Bottom of the lowest band, from local energies, in a body-centred tetragonal lattice with space group I4₁/a

A particle in the infinite continuum has H = −∇² + V, where

V = −2 C₁ − 1.5 C₂
C₁ = cos x cos z + sin y sin z
C₂ = sin(2x + y) sin z − cos(x − 2y) cos z

The coordinates are the phases bᵢ·r of the conventional cell's reciprocal basis, so ∇² = ∂x² + ∂y² + 0.75∂z², with energies in units of ħ²b₁²/2m. Reciprocal vectors G = (h, j, l) have integer entries with h + j + l even, and |G|² = h² + j² + 0.75l². Bound the least energy E₀, which is measured from V's mean.

Bounds are rounded outwards (lower ones down, upper ones up). Percentages come from the printed numbers.

Term by term V ≥ −(2×2 + 1.5×2) = −7, and subdividing the cell proves V ≥ v = −4.95. To improve on E₀ ≥ −4.95, write H = (∇ + ∇S)†·(∇ + ∇S) + ε, with S real and periodic. Here ε = V + ∇²S − |∇S|² is the local energy of exp(−S). The first term is nonnegative and annihilates exp(−S), so min ε ≤ E₀ ≤ max ε (Barta).

Build S from C₁ and C₂. Each symmetrized wave C below has −∇²C = tC, so its coefficient in ∇Cᵢ·∇Cⱼ is that in CᵢCⱼ times (tᵢ + tⱼ − t)/2.

wave | t | size at most
C₁ | 1.75 | 2
C₂ | 5.75 | 2
C₃ = cos 2x − cos 2y | 4 | 2
C₄ = cos x sin y sin 2z | 5 | 1
C₅ = cos 2x cos 2z + cos 2y cos 2z | 7 | 2
C₆ = cos 2x cos 2y | 8 | 1
C₇ = sin 2x sin 2y cos 2z | 11 | 1
C₈ = sin(3x + y) sin 2z + sin(x − 3y) sin 2z | 13 | 2
C₉ = sin(3x − y) sin 2z + sin(x + 3y) sin 2z | 13 | 2
C₁₀ = cos(4x + 2y) − cos(2x − 4y) | 20 | 2
C₁₁ = cos(4x + 2y) cos 2z + cos(2x − 4y) cos 2z | 23 | 2

C₁² = 1/2 + (1/4) C₃ + C₄ + (1/4) C₅, so |∇C₁|² = 7/8 − (1/16) C₃ − (3/4) C₄ − (7/16) C₅
C₁C₂ = (1/4) C₃ + (1/2) C₄ − (1/4) C₅ − (1/2) C₆ − (1/2) C₇ + (1/4) C₈, so ∇C₁·∇C₂ = (7/16) C₃ + (5/8) C₄ − (1/16) C₅ + (1/8) C₆ + (7/8) C₇ − (11/16) C₈
C₂² = 1/2 − (1/2) C₉ − (1/4) C₁₀ + (1/4) C₁₁, so |∇C₂|² = 23/8 + (3/8) C₉ + (17/16) C₁₀ − (23/16) C₁₁

For S = s₁C₁ + s₂C₂, ε has mean −0.875 s₁² − 2.875 s₂², and its terms include C₁ times −2 − 1.75 s₁ and C₂ times −1.5 − 5.75 s₂.

The coefficients −8/7 and −6/23 would make ∇²S cancel V. Tuned for a term-by-term estimate, S = −0.44 C₁ − 0.26 C₂ gives
ε = −0.36375 − 1.23 C₁ − 0.005 C₂ − 0.088 C₃ + 0.0022 C₄ + 0.099 C₅ − 0.0286 C₆ − 0.2002 C₇ + 0.1573 C₈ − 0.02535 C₉ − 0.071825 C₁₀ + 0.097175 C₁₁.
The waves add up to at most 3.779 in size, so E₀ ≥ −4.15.

Tuned for the true minimum, S = −0.77 C₁ − 0.19 C₂ gives
ε = −0.622575 − 0.6525 C₁ − 0.4075 C₂ − 0.09095625 C₃ + 0.2618 C₄ + 0.27768125 C₅ − 0.036575 C₆ − 0.256025 C₇ + 0.2011625 C₈ − 0.0135375 C₉ − 0.03835625 C₁₀ + 0.05189375 C₁₁.
At (0, π/2, 0), ε ≈ −1.75, and subdivision proves −1.80 ≤ ε ≤ 1.5 everywhere.

Since min ε is concave in S, it can be maximized numerically, and then proved by subdivision. The listed waves join S in order of their terms' sizes in the last ε above. The shortfall is measured from the upper end of −1.1758 ≤ E₀ ≤ −1.1757, which Ritz's method and a Schur complement give in 514 fully symmetric functions (the ground state is positive, so it has that symmetry).

waves in S | rounded coefficients of C₁, C₂ | E₀ ≥ | relative shortfall | time
C₁ and C₂ | −0.77, −0.19 | −1.80 | 53% | 91 ms
+ C₅, C₈ | −0.89, −0.20 | −1.67 | 42% | 0.7 s
+ C₃, C₄, C₇ | −0.86, −0.19 | −1.44 | 22% | 2.5 s
+ C₆, C₉, C₁₀, C₁₁ | −0.90, −0.22 | −1.35 | 15% | 0.6 s
+ 11 more from the previous row's ε | −0.99, −0.23 | −1.240 | 5.5% | 0.8 s
+ 22 more from the previous row's ε | −1.0, −0.24 | −1.197 | 1.8% | 1.6 s

Second-order perturbation theory gives −2²×(1/2)/1.75 − 1.5²×(1/2)/5.75 ≈ −1.339, which is provably too low, by about 14% of |E₀|.

Scale V by λ, and compare the first row's bound and relative shortfall with those of the Schur complement on the 6 functions of least t, which lowers λV among the rest to a floor proved afresh for each λ. Barta's bounds use the unrounded coefficients.

λ | E₀ at most | floor of λV | rounded coefficients in S | Barta | Schur
0.25 | −0.082740 | −1.24 | −0.26, −0.062 | −0.1691 (104%) | −0.082779 (0.047%)
1 | −1.1757 | −4.95 | −0.77, −0.19 | −1.80 (53%) | −1.215 (3.3%)
4 | −10.6 | −19.8 | −1.7, −0.48 | −12.1 (14%) | −15.4 (45%)
16 | −59.9 | −79.2 | −3.5, −1.1 | −62.0 (3.5%) | −84.1 (40%)

Barta's bound is the higher only at λ = 4 and 16.